Proving the ground-state spin of calicene as a hopping varies

The molecule is C₈H₆, with the SMILES C1=CC(=C2C=C2)C=C1. Its eight carbons, numbered in that order, have one π orbital each, and the nine bonds are 1–2–3–4–5–6, 7–8, 1–8, 3–7 and 4–6. The Hamiltonian is H = −t Σ hᵢⱼ + U Σ nᵢ↑nᵢ↓, where hᵢⱼ = Σσ (c†ᵢσ cⱼσ + h.c.) hops along a bond. Here t = 1 and U = 4, so energies are in units of t.

Let H(λ) be this Hamiltonian with the hopping on 5–6 multiplied by λ. E(S) is the finite model's lowest energy with eight electrons and total spin S. Which spin is lowest at each point of 0.2 ≤ λ ≤ 1?

Lower bounds are rounded down, intervals where the spin is proved are rounded inwards, and those that contain a crossing outwards. Percentages come from the printed intervals.

Values on a grid prove nothing in between, but each E is a minimum of functions linear in λ, and so is concave. It therefore lies above the chord through any two lower bounds, between their points, and below the straight line ⟨H(λ)⟩ of any one trial state, whose slope is that state's hopping energy on the scaled bonds per unit λ. The lower bounds below come from verified Cholesky factorizations (the numbers of multiplets are 1764 for S = 0 and 2352 for S = 1; 13 s in all), and the lines from the lowest state at each point, rounded upwards.

λ | E(0) ≥ | line above E(0) | E(1) ≥ | line above E(1) | other spins ≥
0.2 | −4.1534 | −4.1488 − 0.0223λ | −4.1946 | −4.1928 − 0.0085λ | −3.3264
0.5 | −4.1641 | −4.1394 − 0.0492λ | −4.2010 | −4.1837 − 0.0343λ | −3.3348
0.6 | −4.2049 | −3.5668 − 1.0634λ | −4.2049 | −4.1789 − 0.0431λ | −3.3389
1 | −4.6996 | −3.322 − 1.3774λ | −4.3067 | −2.9268 − 1.3797λ | −3.3627

The lines above E(1) from λ = 0.2 and 0.5 meet at λ ≈ 0.3527, at a height of −4.1958. The nearest rival chord, under E(0), is at −4.1588 there and clears both ends too, so S = 1 on that whole interval. The points were chosen one at a time, each near the middle of a long stretch that was still open. Using every interval's chords and the lines from its two ends, they decide this much:

point added | proved | share of the range left open
0.2 and 1 | S = 1 on (0.2, 0.26); S = 0 on (0.683, 1) | 53%
0.5 | S = 1 on (0.2, 0.535); S = 0 on (0.664, 1) | 16%
0.6 | S = 1 on (0.2, 0.5996); S = 0 on (0.6001, 1) | 0.063%

The triplet and the singlet cross somewhere in 0.5996 ≤ λ ≤ 0.6001. At λ = 0.6 their lines' slopes are −0.0431 and −1.0634, so raising λ favours the singlet.